A moment bootstrap for the Hubbard model on the stacked kagome lattice at n = 3/2

Spin-½ electrons move on an infinite three-dimensional lattice with sites A, B and C in each cell. Each cell's bonds, with the far end's cell offset in brackets, are of two types:
  α: A–B, A–C, B–C, B–A(1,0,0), C–A(0,1,0), B–C(1,−1,0)
  β (between layers): A–A(0,0,1), B–B(0,0,1), C–C(0,0,1)
Each site has six bonds.

  H = −Σ_bonds t T_ij + Σ_sites U d_i,

with T_ij = Σ_σ (c†_iσ c_jσ + h.c.), n_i = n_i↑ + n_i↓ and d_i = n_i↑ n_i↓. Here t = 1 and U = 16. There are n = 3/2 electrons per site, or 9/2 per cell, and e is the ground-state energy per site. Which families of operators raise the lower bound on e most?

Bounds on e are rounded outwards (lower ones down, upper ones up), and a tiny safety margin can shift even round values. Gaps and percentages come from the rounded bounds.

For any operators O_a, the matrix ⟨O_a† O_b⟩ is positive semidefinite. The expectation values (moments) of a ground state averaged over the symmetries of H obey this. So the least energy of all symmetric moments that do, and that have the given density, is a lower bound, which a sum of squares certifies. Sites are named by position, so B100 is site B of cell (1,0,0). The equation of motion
  [c↑(A111), H] = −[c↑(B011) + c↑(C101) + c↑(A110) + c↑(B111) + c↑(C111) + c↑(A112)] + 16 n↓(A111) c↑(A111)
suggests which O to try.

Positive density matrices on single bonds, kept throughout, give e ≥ 4.9999. At that optimum the amplitudes g = ⟨c†_i↑ c_j↑⟩ around a site have Σg² = 6 × 0.250² ≈ 0.375, above Pauli's limit ⟨n↑⟩(1 − ⟨n↑⟩) = 0.750 × 0.250 ≈ 0.188. Operators are taken from windows: those of radius 0 and 1, counted in bonds, around the sites A000 B000 C000 A001 B001 C001 A002 B002 hold 8 and 30 sites. Taking as O every c_i and c†_i in the largest window gives 6.3564. That optimum has Σg² = 4 × 0.114² + 2 × 0.183² ≈ 0.119. The site is empty, spin up, spin down or doubly occupied with probabilities 0, 0.250, 0.250 and 0.500, for which Cauchy–Schwarz allows 0.250(√0 + √0.500)² ≈ 0.125. Adding b_iσ = (2n_i,−σ − 1)c_iσ gives 6.5344.

Upper bounds come from trial states. Uncorrelated sites, filled at random so as to minimize just the on-site terms, have energy 8. A Hartree–Fock state (local spins up to 0.25, a net spin of 0.25 per site) gives e ≤ 7.0020. Separate rods holding 2/3 of the bonds, in matrix-product states of bond dimension 120, give e ≤ 7.0293. A gap is the distance from a lower bound to 7.0020, relative to the energy 8 − 7.0020 = 0.9980 gained over the uncorrelated sites.

Each round now tries every remaining family and keeps the best. One-site operators fill the window of radius 1, and the others that of radius 0, which has 12 bonds. Here a pair i, j is a bond; a triple i, j, k is any three connected sites; ñ_i = n_i − 1; S is the spin. Adjoints and all spin components are included. The 4-site ρ is the density matrix of the sites A000 B000 A001 B001. A ground state also has ⟨[H, O]⟩ = 0, which is tried for number-conserving O of low degree whose equation needs no new moments. Each entry is the rise of the rounded lower bound, in percent of the distance 0.4676 from 6.5344 to the upper bound, and 0 stands for anything under 0.05.
family | new moments at first | round 1 | round 2 | round 3 | round 4 | round 5
{n_i, n_i², S_i, c†_i c_j} | 211 | 0 | 0 | 0 | 0 | 0
{c_i c_i, c_i c_j} | 71 | 0 | 0 | 0 | 0 | 0
ñ_i c_j | 124 | 6.5 | 1.8 | kept | kept | kept
S_i c_j | 146 | 17.4 | kept | kept | kept | kept
c†_i c_j c_j | 125 | 0.2 | 1.2 | 0.2 | kept | kept
S_i S_j | 27 | 0 | 0 | 0 | 0 | 0
ñ_i ñ_j | 13 | 0 | 0 | 0 | 0 | 0
{c†_i b_j, b†_i b_j} | 223 | 0.5 | 0 | 0 | 0 | 0
ñ_i ñ_j c_k | 727 | 0 | 0 | 0.1 | 0 | 0
4-site ρ | 275 | 0 | 0.2 | 0.1 | 0.1 | 0.1
⟨[H, O]⟩ = 0 | 0 | no equations | no equations | no equations | 0.2 | kept
Once S_i c_j is in, the gain from c†_i c_j c_j grows from 0.2% to 1.2%. Most of what ñ_i c_j offered in round 1 is also supplied by S_i c_j.

In the ladder each row adds to those above it. The last columns are some uncertified means at one optimum. Sums and limits use their unrounded values.
added | moments | largest matrix | seconds for this solve alone | lower bound | gap | d_i | T_ij on α | T_ij on β | S_i·S_j on α | S_i·S_j on β | Σg² | its Cauchy–Schwarz limit
bonds only | 18 | 4 | <0.1 | 4.9999 | 201% | 0.500 | 1.000 | 1.000 | 0.000 | 0.000 | 0.375 | 0.125
c_i | 42 | 30 | <0.1 | 6.3564 | 65% | 0.500 | 0.455 | 0.733 | −0.053 | −0.028 | 0.119 | 0.125
b_i | 93 | 60 | 0.1 | 6.5344 | 47% | 0.500 | 0.426 | 0.619 | −0.076 | −0.151 | 0.093 | 0.131
S_i c_j | 239 | 84 | 0.3 | 6.6156 | 39% | 0.503 | 0.436 | 0.565 | −0.005 | −0.057 | 0.087 | 0.145
ñ_i c_j | 396 | 108 | 0.8 | 6.6241 | 38% | 0.504 | 0.433 | 0.566 | −0.003 | −0.052 | 0.087 | 0.146
c†_i c_j c_j | 587 | 132 | 2 | 6.6251 | 38% | 0.504 | 0.433 | 0.565 | −0.003 | −0.052 | 0.087 | 0.146
⟨[H, O]⟩ = 0 | 587 | 132 | 2 | 6.6261 | 38% | 0.504 | 0.435 | 0.566 | −0.002 | −0.049 | 0.087 | 0.147
4-site ρ | 802 | 132 | 2 | 6.6266 | 38% | 0.504 | 0.435 | 0.566 | −0.003 | −0.051 | 0.087 | 0.147

From the bound 6.6266 after round 5, leaving out c_i costs 0.1861; b_i costs 0.0553; S_i c_j costs 0.0487; ñ_i c_j costs 0.0040; c†_i c_j c_j costs 0.0019; ⟨[H, O]⟩ = 0 costs 0.0011; 4-site ρ costs 0.0005.

The gap 0.3754 of the best bound splits among the terms of H by the difference of their uncertified means:
term | coefficient per site | mean in the bound | in the best trial state | part of the gap
d_i | 16 | 0.5038 | 0.5000 | −0.061
T_ij on α bonds | −2 | 0.4345 | 0.3603 | 0.148
T_ij on β bonds | −1 | 0.5657 | 0.2776 | 0.288

Result: 6.6266 ≤ e ≤ 7.0020, a gap of 38%.